Anticommutation bounds for the Kitaev–Γ model on a 9-site fragment of the triangular lattice

With Pauli matrices X, Y, Z on 9 sites, H is the sum of
4XᵢXⱼ + YᵢZⱼ + ZᵢYⱼ on i–j = 2–3, 4–5, 7–8
4YᵢYⱼ + XᵢZⱼ + ZᵢXⱼ on i–j = 1–2, 3–4, 5–7, 6–8
4ZᵢZⱼ + XᵢYⱼ + YᵢXⱼ on i–j = 2–4, 6–7, 8–9
Bound its lowest eigenvalue E₀.

Bounds, including those on the stars' eigenvalues, are rounded outwards (lower ones down, upper ones up). Percentages come from the printed bounds.

The 30 terms alone give E₀ ≥ −10×4 − 20×1 = −60. If strings P anticommute in pairs, (Σ cP)² = Σ c². Split H into such groups, and add up their minima:
  4X₂X₃ + 4Y₁Y₂ + 4Z₂Z₄ ≥ −√48
  Y₂Z₃ + X₁Z₂ ≥ −√2
  Z₂Y₃ + Z₁X₂ + Y₂X₄ ≥ −√3
  4X₄X₅ + 4Y₃Y₄ ≥ −√32
  Y₄Z₅ + X₃Z₄ ≥ −√2
  Z₄Y₅ + Z₃X₄ + X₂Y₄ ≥ −√3
  4X₇X₈ + 4Y₅Y₇ + 4Z₆Z₇ ≥ −√48
  Y₇Z₈ + Z₆X₈ + Y₈X₉ ≥ −√3
  Z₇Y₈ + Z₅X₇ + X₆Y₇ ≥ −√3
  X₅Z₇ + Y₆X₇ ≥ −√2
  4Y₆Y₈ + 4Z₈Z₉ ≥ −√32
  X₆Z₈ + X₈Y₉ ≥ −√2
So E₀ ≥ −2×√48 − 4×√2 − 4×√3 − 2×√32 ≥ −37.756.

Halving some terms between two groups does better:
  4X₂X₃ + 4Y₁Y₂ + 2Z₂Z₄ ≥ −6
  Y₂Z₃ + X₁Z₂ + 0.5X₂Y₄ ≥ −1.5
  Z₂Y₃ + Z₁X₂ + 0.5Y₂X₄ ≥ −1.5
  4X₄X₅ + 4Y₃Y₄ + 2Z₂Z₄ ≥ −6
  Y₄Z₅ + X₃Z₄ + 0.5Y₂X₄ ≥ −1.5
  Z₄Y₅ + Z₃X₄ + 0.5X₂Y₄ ≥ −1.5
  2X₇X₈ + 4Y₅Y₇ + 4Z₆Z₇ ≥ −6
  2X₇X₈ + 4Y₆Y₈ + 4Z₈Z₉ ≥ −6
  0.5Y₇Z₈ + X₅Z₇ + Y₆X₇ ≥ −1.5
  0.5Y₇Z₈ + Z₆X₈ + Y₈X₉ ≥ −1.5
  0.5Z₇Y₈ + Z₅X₇ + X₆Y₇ ≥ −1.5
  0.5Z₇Y₈ + X₆Z₈ + X₈Y₉ ≥ −1.5
So E₀ ≥ −4×6 − 8×1.5 ≥ −36.000.

Or split H into stars, each with half of each of one site's bonds. Their lowest eigenvalues are at least −2.001 for {1,9}, −3.916 for {2,4,7,8} and −3.071 for {3,5,6}, so E₀ ≥ −28.879.

From above, take a stabilizer state with X₄X₅ = Y₁Y₂ = Z₁X₂ = Z₃X₄ = X₅Z₇ = Z₆Z₇ = Z₈Z₉ = X₈Y₉ = −1. Then X₁Z₂ = Y₁Y₂·Z₁X₂ = +1 (frustrated) and Y₈X₉ = Z₈Z₉·X₈Y₉ = +1 (frustrated). The other 20 terms average 0, as each anticommutes with one of these (X₂X₃ with Y₁Y₂, Y₂Z₃ with Z₁X₂, Z₂Y₃ with Y₁Y₂, Y₄Z₅ with Z₃X₄, Z₄Y₅ with Z₃X₄, X₇X₈ with X₅Z₇, Y₇Z₈ with X₅Z₇, Z₇Y₈ with Z₈Z₉, …). So E₀ ≤ −4×4 − 4×1 + 2×1 = −18.

Diagonalization certifies −24.28800 ≤ E₀ ≤ −24.28799. Relative to that upper bound, the groups are 48% off, the stars 19% and the stabilizer state 26%. A moment bound minimizes ⟨H⟩ requiring only ⟨O†O⟩ ≥ 0, for O in the span of 1 and:
  the 27 single Paulis (324 moments after symmetry): E₀ ≥ −52.201, 115% off
  the 30 terms, knowing only which anticommute (Lovász): E₀ ≥ −36.001, 48% off
  the terms, with their true products (339 moments): E₀ ≥ −26.663, 9.8% off
  + all strings on a site or bond (2754 moments, 4 s): E₀ ≥ −25.404, 4.6% off

Uncertified means of each type of term:
term | Lovász | last relaxation | a ground state
XX | −0.556 | −0.538 | −0.466
YZ | −0.556 | −0.074 | −0.209
ZY | −0.556 | −0.129 | −0.056
YY | −0.667 | −0.630 | −0.588
XZ | −0.667 | −0.092 | −0.376
ZX | −0.667 | −0.110 | 0.166
ZZ | −0.556 | −0.564 | −0.583
XY | −0.556 | 0.143 | 0.192
YX | −0.556 | −0.372 | −0.417